Four electrons on a sphere

Four electrons move on a continuous sphere of radius R = 0.2 bohr. In units of R and ħ²/mR², and with angular momenta l, H = Σ½lᵢ² + ΣV over six pairs, with V = 0.2/r along the chord r. E is the lowest level of symmetry ³Gᵉ.

Bounds are rounded outwards (lower ones down, upper ones up). Gaps come from the printed numbers.

Shells l = 0, 1, 2, 3, … have energies 0, 1, 3, 6, … This symmetry first occurs in the configuration sp²d, and has 1, 1, 3, 3, 9, 5, 18, … multiplets at kinetic energies 5, 7, 8, 9, 10, 12, 13, … So r ≤ 2 gives E ≥ 5 + 6 × 0.1 = 5.6.

In Legendre polynomials 1/r = ΣPₖ and r = 4/3 − (4/5)P₁ − (4/21)P₂ − (4/45)P₃ − … By exchange symmetry and angular momentum J, that state and the first of some other symmetries have these numbers of pairs.
pair | J | ⟨1/r⟩ = ⟨P₀⟩ + ⟨P₁⟩ + … | ⟨r⟩ | ³Gᵉ | ¹Gᵉ | ⁵Fᵉ | ⁵Dᵉ
sp, antisymmetric | 1 | 1 − 1/3 = 2/3 | 8/5 | 3/2 | 3/2 | 2 | 2
sp, symmetric | 1 | 1 + 1/3 = 4/3 | 16/15 | 1/2 | 1/2 | 0 | 0
sd, antisymmetric | 2 | 1 + 0 − 1/5 = 4/5 | 48/35 | 1 | 0 | 1 | 1
sd, symmetric | 2 | 1 + 0 + 1/5 = 6/5 | 136/105 | 0 | 1 | 0 | 0
p², antisymmetric | 1 | 1 + 0 − 1/5 = 4/5 | 48/35 | 0 | 0 | 1 | 1
p², symmetric | 2 | 1 + 0 + 1/25 = 26/25 | 232/175 | 1 | 1 | 0 | 0
pd, antisymmetric | 1 | 1 − 1/15 + 1/5 − 9/35 = 92/105 | 48/35 | 0 | 0 | 0 | 9/10
pd, antisymmetric | 2 | 1 + 1/5 − 1/5 − 3/35 = 32/35 | 128/105 | 0 | 0 | 2/3 | 1/6
pd, antisymmetric | 3 | 1 − 2/5 + 2/35 − 3/245 = 158/245 | 1208/735 | 3/2 | 3/2 | 4/3 | 14/15
pd, symmetric | 3 | 1 + 2/5 + 2/35 + 3/245 = 72/49 | 736/735 | 1/2 | 1/2 | 0 | 0
For ³Gᵉ, first order is 5 + 0.2 × (1.0000 + 0.6667 + 0.8000 + 1.0400 + 0.9673 + 0.7347), so E ≤ 6.042. Bazley's V ≥ Π(ΠV⁻¹Π)⁻¹Π, with Π projecting on this configuration, puts 1/⟨r⟩ for ⟨1/r⟩, giving 5 + 0.2 × (0.9375 + 0.4688 + 0.7292 + 0.7543 + 0.9127 + 0.4993) ≈ 5.860. The untouched levels start at 7, so E ≥ 5.860.

Projecting V + c on all products under a kinetic cut leaves the others above cut − 6c. For example 1/(V + 3.6) ≈ 0.264 − 0.0120P₁ − 0.0107P₂ − 0.00968P₃ − … Against Rayleigh–Ritz there, relative to the Coulomb shift 1.03:
cut | multiplets | c | lower | upper | gap | time
8 | 2 | 0.3 | 5.944 | 6.039 | 9.2% | 9 ms
10 | 8 | 0.6 | 5.976 | 6.035 | 5.7% | 30 ms
12 | 17 | 0.9 | 5.989 | 6.032 | 4.2% | 40 ms
14 | 40 | 1.3 | 5.998 | 6.030 | 3.1% | 80 ms
18 | 81 | 1.9 | 6.004 | 6.029 | 2.4% | 0.21 s
22 | 168 | 2.6 | 6.009 | 6.029 | 1.9% | 0.40 s
28 | 380 | 3.6 | 6.012 | 6.029 | 1.7% | 2.2 s
At the last cut c = 0 would give 5.987. Altogether 6.012 ≤ E ≤ 6.029. In the trial state's main configurations, the projected (and trial) state has weight 0.997 (0.997) in sp²d and 0.001 (0.001) in s²pf, and its pairs average P₁ ≈ −0.135 (−0.135), P₂ ≈ −0.013 (−0.014) and P₃ ≈ −0.004 (−0.004).

The same method encloses those other symmetries' lowest levels.
symmetry | first in | first order | lowest level | against E
¹Gᵉ | sp²d | 5 + 0.2 × (1.0000 + 0.6667 + 1.2000 + 1.0400 + 0.9673 + 0.7347) ≈ 6.122 | [6.071, 6.096] | 0.042 to 0.084 above
⁵Fᵉ | sp²d | 5 + 0.2 × (1.3333 + 0.8000 + 0.8000 + 0.6095 + 0.8599) ≈ 5.881 | [5.87806, 5.87850] | 0.13350 to 0.15094 below
⁵Dᵉ | sp²d | 5 + 0.2 × (1.3333 + 0.8000 + 0.8000 + 0.7886 + 0.1524 + 0.6019) ≈ 5.895 | [5.89269, 5.89325] | 0.11875 to 0.13631 below